Is there a gap in a qutrit chain with the moves 01 ↔ 10 and 12 ↔ 21?

Each site of an infinite chain has the states |0⟩, |1⟩, |2⟩, and H = Σhᵢ, where hᵢ acts on 2 consecutive sites as 3P₁ + 2P₂ + P₃, with orthogonal projectors on
P₁: 2|01⟩ − |10⟩
P₂: |12⟩ − |21⟩
P₃: the span of |11⟩, |20⟩, |22⟩
Bound Δ, the infimum of the positive spectrum over all finite defects and domain walls between zero-energy states.

All bounds are rounded outwards (lower ones down, upper ones up). The percentage width comes from the printed bounds, as does the percentage after “at least”, which is rounded down.

The moves conserve the counts N(1) and N(2). Up to period 3, the repeating pattern on which no term acts is 0.

Upper bounds. H maps a finite defect in such patterns only to other shapes and positions of it, and any positive level among these is at least Δ (z is the Bloch phase per step, tried at ±1). A search of hundreds of defects for low levels gave this example:
- …000 1 000… only hops, in steps of 1. On it 5H = 15 − 6z − 6z⁻¹. At z = 1 this is 3/5.

On 3 sites, h₁+h₂ splits the strings on which it acts into connected classes:
001 010 100: [[12,−6,0], [−6,15,−6], [0,−6,3]]/5, eigenvalues 0, 9/5, 21/5
011 101 110: [[17,−6,0], [−6,15,−6], [0,−6,8]]/5, characteristic polynomial 25x³ − 200x² + 439x − 228, eigenvalues 0.754, 2.61, 4.64
012 021 102: [[17,−5,−6], [−5,5,0], [−6,0,3]]/5, characteristic polynomial x(5x² − 25x + 18), eigenvalues 0, (25 − √265)/10, (25 + √265)/10
020 (and 3 more with this spectrum): 1
111 (and 2 more with this spectrum): 2
112 121 211 (and 1 more with this spectrum): [[2,−1,0], [−1,2,−1], [0,−1,2]], characteristic polynomial (x − 2)(x² − 4x + 2), eigenvalues 2 − √2, 2, 2 + √2
120 201 210: [[10,0,−5], [0,17,−6], [−5,−6,8]]/5, characteristic polynomial 5x³ − 35x² + 65x − 23, eigenvalues 0.461, 2.43, 4.11

A short certificate, checked exactly, is M = 0.24{h₁,h₂} + 0.76{h₂,h₃} + {h₁,h₃} + ΣᵢΣ_P aᵢ(P) g(P) Pᵢ ≥ 0, where h = Σg(P) P:
projector | g | a₁, a₂, a₃ | g − Σa
P₁ | 3 | 0.25, 1.85, 0.58 | 0.32
P₂ | 2 | 0.15, 0.6, 0.93 | 0.32
P₃ | 1 | 0.15, 0.2, 0.33 | 0.32
The anticommutators have total weight 1 at each distance up to 2, as in H², and farther terms commute and have products ≥ 0. So the translates of M add up to at most H² − 0.32H, and Δ ≥ 0.32.

Lower bounds. Let εₘ be the least nonzero level of m consecutive terms with open ends. Terms more than 1 apart commute, so their products are ≥ 0, and ‖h‖ ≤ 3. Squaring the block and adding its translates, as Knabe did, then gives Δ ≥ (mεₘ − 3)/(m − 1). Gosset and Mozgunov's weights j(m + 1 − j) on the terms give (ε₇ − 1/4) at m = 7. More flexibly, a semidefinite program makes Σᵢⱼhᵢhⱼ/(m − |i − j|) − γΣhᵢ/m + Y⊗1 − 1⊗Y ≥ 0 on the block, where Y acts on the excited states of m − 1 terms, within each class of strings that they connect. Over all translates Y cancels and only distant products are missing, so H² ≥ γH and Δ ≥ γ.
m | largest matrix | εₘ ≥ | in the class of | Knabe | Gosset–Mozgunov | unknowns in Y | γ | seconds
2 | 3 | 0.4605 | 120 | none | none | 5 | fails (≈ −0.11) | 0.02
3 | 6 | 0.4592 | 0112 | none | none | 37 | 0.462 | 0.07
4 | 10 | 0.4554 | 00112 | none | none | 191 | 0.599999 | 0.2
5 | 20 | 0.4674 | 000112 | none | 0.0424 | – | not run | 0.06
6 | 35 | 0.4735 | 1200000 | none | 0.157 | – | not run | 0.2
7 | 70 | 0.4735 | 12000000 | 0.0524 | 0.2235 | – | not run | 0.5

What mattered at m = 4. Each version of that inequality is limited by a worst block state (uncertified), whose products at distance 0, 1, … add up to about the best γ, in units of its energy. With Y = 0 it has 5, 19, 39, 37% of its energy on successive terms, whereas Y forces equal shares.
version | % of its energy in the leading parts of h | products by distance | γ
Y = 0 | P₁: 63, P₂: 37 | 2.630, −2.752, ≈0, ≈0 | none
no products beyond distance 1 | P₁: 35, P₂: 33, P₃: 32 | 2.029, −1.822 | 0.207
full | P₁: 100 | 3.000, −2.400, ≈0, ≈0 | 0.599999

So 0.599999 ≤ Δ ≤ 3/5, a width of under 0.001% of the upper bound. The level ε₇ ≤ 0.4736, with 39, 60, 1, <1, ≈0, ≈0, ≈0% of its energy on successive terms, lies at least 21% below Δ: the ends put it inside the bulk gap.